Handy–Bessis bounds for the asymmetric double well 2x⁶ − x⁵ − 5x⁴

A particle on the whole line has H = p² + V, with V = 2x⁶ − x⁵ − 5x⁴ and ħ = 2m = 1. V has a local minimum of −10.1 at x ≈ 1.52; a local minimum of −2.17 at x ≈ −1.10; a local maximum of 0 at x = 0. Bound the lowest level, E₀.

Bounds, including derived ones, are rounded outwards (lower ones down, upper ones up). Widths come from the printed numbers.

The lowest state has no node, so μₜ = ∫xᵗψ dx are the moments of a positive measure. For a test function h, (H − E)h = R with
  R = −h″ + (2x⁶ − x⁵ − 5x⁴ − E)h.
At E = E₀, ∫Rψ dx = 0. Taking h = xᵗ gives
  2μₜ₊₆ − μₜ₊₅ − 5μₜ₊₄ − Eμₜ − t(t − 1)μₜ₋₂ = 0
With μ₀ = 1, in terms of E, μ₁, μ₂, μ₃, μ₄ and μ₅,
  μ₆ = 0.5E + 2.5μ₄ + 0.5μ₅
  μ₇ = 0.25E + 0.5Eμ₁ + 1.25μ₄ + 2.75μ₅
  μ₈ = 1 + 1.375E + 0.25Eμ₁ + 0.5Eμ₂ + 6.875μ₄ + 2.625μ₅
  μ₉ = (8 + 21E + 48μ₁ + 22Eμ₁ + 4Eμ₂ + 8Eμ₃ + 105μ₄ + 131μ₅)/16

Their Hankel matrix must be positive. For instance,
  μ₄μ₆ − μ₅² = 0.5Eμ₄ + 2.5μ₄² + 0.5μ₄μ₅ − μ₅² ≥ 0
Where that fails, some h has R > 0, which the integral above forbids at E₀. At E = −8,
  h = x⁴ − 6x³ + 12x² − 9.6x + 3.9
  h″ = 12x² − 36x + 24
  R = 2x¹⁰ − 13x⁹ + 25x⁸ − 1.2x⁷ − 42.6x⁶ + 44.1x⁵ − 11.5x⁴ − 48x³ + 84x² − 40.8x + 7.2
R is positive, with minimum 0.21 at x ≈ 1.51. As h > 0 too, the local energy E + R/h exceeds E, and E₀ > −8 (Barta).
At E = 2,
  h = x⁸ − 200x⁴ + 1500x² − 200x − 2300
  h″ = 56x⁶ − 2400x² + 3000
  R = 2x¹⁴ − x¹³ − 5x¹² − 400x¹⁰ + 200x⁹ + 3998x⁸ − 1900x⁷ − 11956x⁶ + 3300x⁵ + 11900x⁴ − 600x² + 400x + 1600
R is positive, with minimum 920 at x ≈ −1.34. Here h changes sign at x ≈ −1.33 and 1.63. Kept only where h < 0, so that hR < 0, the test function is a trial state of energy below E, so E₀ < 2.
The table has the best bounds found as more moments are used, each with an exactly checked h. Diagonalization guides the search for E. The interval's width is relative to the first excitation energy, E₁ − E₀ ≈ 4.51.

moments up to | matrix size | E₀ | width | seconds
x⁶ | 4 | ≥ −10.2 | — | 0.02
x⁸ | 5 | ≥ −10.2 | — | 0.02
x¹⁰ | 6 | ≥ −7.6 | — | 0.02
x¹² | 7 | [−6.0, 0.9] | 1.5 | 0.03
x¹⁴ | 8 | [−5.7, −0.03] | 1.3 | 0.03
x¹⁶ | 9 | [−5.2, −2.7] | 0.55 | 0.04
x²⁰ | 11 | [−4.09, −3.3] | 0.18 | 0.05
x²⁴ | 13 | [−3.91, −3.73] | 0.040 | 0.08
x²⁸ | 15 | [−3.848, −3.809] | 0.0086 | 0.2
x³² | 17 | [−3.8247, −3.816] | 0.0019 | 0.2
x⁴⁰ | 21 | [−3.82260, −3.82230] | 6.7×10⁻⁵ | 0.4

Any positive factor may multiply both the measure and the test function, which changes the recursion. With moments up to x²⁴, and factors scaled to the diagonalized state's size:

factor | E₀ | width
exp(−0.06x²) | [−3.92, −3.74] | 0.040
exp(−0.15x²) | [−3.92, −3.76] | 0.035
exp(−0.4x²) | [−3.91, −3.782] | 0.028
exp(−0.014x⁴) | [−3.90, −3.76] | 0.031
exp(−0.03x⁴) | [−3.89, −3.794] | 0.021
exp(−0.1x⁴) | [−3.831, −3.814] | 0.0038

With the factor exp(−0.1x⁴),
  R = −h″ + 0.8x³h′ + (1.84x⁶ − x⁵ − 5x⁴ + 1.2x² − E)h
  1.84μₜ₊₆ − μₜ₊₅ − 5μₜ₊₄ + 0.4(2t + 3)μₜ₊₂ − Eμₜ − t(t − 1)μₜ₋₂ = 0
At E = −4.5,
  h = x⁸ − 2x⁷ − 5x⁶ + 7x⁵ + 10x⁴ − 10x³ + 8x² − 2x + 8
  h′ = 8x⁷ − 14x⁶ − 30x⁵ + 35x⁴ + 40x³ − 30x² + 16x − 2
  h″ = 56x⁶ − 84x⁵ − 150x⁴ + 140x³ + 120x² − 60x + 16
  R = 1.84x¹⁴ − 4.68x¹³ − 12.2x¹² + 27.88x¹¹ + 44x¹⁰ − 77x⁹ − 50.78x⁸ + 65.72x⁷ − 57.78x⁶ + 81.5x⁵ + 177.4x⁴ − 189x³ − 74.4x² + 51x + 20
R is positive, with minimum 1.1 at x ≈ 0.863. Also h > 0, so E₀ > −4.5.

moments up to | E₀ with this factor | width | seconds
x⁶ | ≥ −9.5 | — | 0.02
x⁸ | [−6.7, 0.6] | 1.6 | 0.03
x¹⁰ | [−6.7, 0.2] | 1.5 | 0.04
x¹² | [−5.6, −2.4] | 0.71 | 0.05
x¹⁴ | [−4.28, −2.5] | 0.39 | 0.06
x¹⁶ | [−4.05, −3.33] | 0.16 | 0.07
x²⁰ | [−3.89, −3.776] | 0.025 | 0.1
x²⁴ | [−3.831, −3.814] | 0.0038 | 0.2
x²⁸ | [−3.8233, −3.8211] | 4.9×10⁻⁴ | 0.2
x³² | [−3.82264, −3.82237] | 6.0×10⁻⁵ | 0.3
x⁴⁰ | [−3.8224520, −3.8224483] | 8.2×10⁻⁷ | 0.5

Let E* be the lowest level for V = 2x⁶ − 0.5x⁵ − 5x⁴. With test functions exp(−0.1x⁴) h,
  R = −h″ + 0.8x³h′ + (1.84x⁶ − 0.5x⁵ − 5x⁴ + 1.2x² − E)h
  1.84μₜ₊₆ − 0.5μₜ₊₅ − 5μₜ₊₄ + 0.4(2t + 3)μₜ₊₂ − Eμₜ − t(t − 1)μₜ₋₂ = 0
  μ₆ = (50E − 60μ₂ + 250μ₄ + 25μ₅)/92
  μ₇ = (1250E + 4600Eμ₁ − 1500μ₂ − 9200μ₃ + 6250μ₄ + 23625μ₅)/8464
At E = −5,
  h = x² + 4x + 10
  h′ = 2x + 4
  h″ = 2
  R = 1.84x⁸ + 6.86x⁷ + 11.4x⁶ − 25x⁵ − 47.2x⁴ + 8x³ + 17x² + 20x + 48
R is positive, with minimum 0.80 at x ≈ 1.40. Also h > 0, so E* > −5.
At E = 0,
  h = x⁶ + 10x⁵ + 40x⁴ − 120x² − 200x − 200
  h′ = 6x⁵ + 50x⁴ + 160x³ − 240x − 200
  h″ = 30x⁴ + 200x³ + 480x² − 240
  R = 1.84x¹² + 17.9x¹¹ + 63.6x¹⁰ − 70x⁹ − 414.8x⁸ − 256x⁷ + 508x⁶ + 1100x⁵ + 634x⁴ − 600x³ − 720x² + 240
R is positive, with minimum 24 at x ≈ 0.643. Here h changes sign at x ≈ −1.66 and 2.03, so E* < 0.
Moments up to x⁴⁰ put E* in [−1.6320061, −1.6320033], and E* − E₀ in [2.1904422, 2.1904487].